The size of the ground state of a Molière-type screened nucleus, from energies alone

In the continuum in three dimensions, H = −½∇² + V(r) in atomic units, with V(r) = −6(0.35e^(−r) + 0.55e^(−4r) + 0.1e^(−20r))/r. Without its wavefunction, bound the ground state's kinetic energy ⟨T⟩, ⟨r²⟩, ⟨1/r⟩, the probability P of r < 0.6, and the polarizability α, defined by the second-order shift −½αF² under a potential Fz. Each gap is relative to the middle of its interval.

Bounds are rounded outwards (lower ones down, upper ones up), and the least transition energy Δ is rounded down. Gaps and other percentages come from the printed numbers.

Validated node counts give −5.0087 < E < −5.00869 for the ground state, and find no p level below the threshold 0. So every dipole transition costs at least Δ = 5.00869. The Thomas–Reiche–Kuhn sum Σ(Eₙ − E)|⟨n|z|0⟩|² = 0.5 then gives ⟨r²⟩ ≤ 1.5/Δ ≤ 0.29948 and ⟨T⟩ ≥ 3Δ/4 ≥ 3.7565 (Bertlmann–Martin).

For any f, the ground-state energy E(δ) of H + δf is concave in δ, with slope ⟨f⟩ at 0. So ⟨f⟩ lies between (E(δ) − E)/δ and (E − E(−δ))/δ, which need only lower bounds on E(±δ) and the upper bound on E. A numerical wavefunction was used to choose the size of δ, but any δ gives valid bounds.

For f = T, which changes the mass:
δ | E(δ) above | lower | E(−δ) above | upper | gap
0.05 | −4.4691 | 10.7 | −5.6239 | 12.4 | 15%
0.01 | −4.89511 | 11.35 | −5.12529 | 11.66 | 2.7%
0.002 | −4.98574 | 11.475 | −5.03177 | 11.540 | 0.56%

For f = r², H − δf is unbounded below, which gives no upper bound:
δ | E(δ) above | lower
5 | −4.3519 | 0.131
1 | −4.86376 | 0.1449
0.2 | −4.97885 | 0.1492

For f = 1/r:
δ | E(δ) above | lower | E(−δ) above | upper | gap
0.1 | −4.5372 | 4.71 | −5.4935 | 4.85 | 2.9%
0.02 | −4.91332 | 4.768 | −5.10460 | 4.796 | 0.59%
0.004 | −4.98958 | 4.7775 | −5.02783 | 4.7850 | 0.16%

For P, f is 1 inside r = 0.6 and 0 outside:
δ | E(δ) above | lower | E(−δ) above | upper | gap
0.5 | −4.56146 | 0.8944 | −5.46030 | 0.9033 | 0.99%
0.1 | −4.91888 | 0.8981 | −5.09869 | 0.9000 | 0.21%
0.02 | −4.99072 | 0.8985 | −5.02668 | 0.8995 | 0.11%

From ⟨T⟩ ≤ 11.54, Heisenberg's inequality gives ⟨r²⟩ ≥ 1.125/⟨T⟩ ≥ 0.097487, and its Coulomb version gives ⟨1/r⟩ ≤ √(⟨T⟩/0.5) ≤ 4.8042. The first is exact for a Gaussian and the second for an exponential. At the uncertified true values, ⟨T⟩ ≈ 11.507, ⟨r²⟩ ≈ 0.15049 and ⟨1/r⟩ ≈ 4.7819, these two inequalities miss by 35% and 0.32%, while the sum rule misses ⟨r²⟩ by 99% and ⟨T⟩ by 67%.

Altogether 0.1492 ≤ ⟨r²⟩ ≤ 0.29948. Since α = 2Σ|⟨n|z|0⟩|²/(Eₙ − E), Cauchy–Schwarz with the sum rule gives α ≥ ⟨r²⟩²/2.25 ≥ 0.009 (Kirkwood), and replacing each denominator by Δ gives α ≤ 2⟨r²⟩/(3Δ) ≤ 0.040.

The same steps for other parameters, each with its own small δ:
- V = −12(0.35e^(−r) + 0.55e^(−4r) + 0.1e^(−20r))/r has Δ = 37.089 and 27.81 ≤ ⟨T⟩ ≤ 60.7, so 0.01853 ≤ ⟨r²⟩ ≤ 0.04045, which miss the uncertified 0.026274 by 29% and 54%. Concavity gives ⟨r²⟩ ≥ 0.02606, so 0.000301 ≤ α ≤ 0.000728.
- V = −25(0.35e^(−r) + 0.55e^(−4r) + 0.1e^(−20r))/r has Δ = 204.57 and 153.4 ≤ ⟨T⟩ ≤ 295.2, so 0.003810 ≤ ⟨r²⟩ ≤ 0.007333, which miss the uncertified 0.0052192 by 27% and 41%. Concavity gives ⟨r²⟩ ≥ 0.005182, so 0.0000119 ≤ α ≤ 0.0000239.
- V = −50(0.35e^(−r) + 0.55e^(−4r) + 0.1e^(−20r))/r has Δ = 892.33 and 669.2 ≤ ⟨T⟩ ≤ 1231, so 0.0009138 ≤ ⟨r²⟩ ≤ 0.001681, which miss the uncertified 0.0012348 by 26% and 36%. Concavity gives ⟨r²⟩ ≥ 0.001225, so 0.000000666 ≤ α ≤ 0.00000126.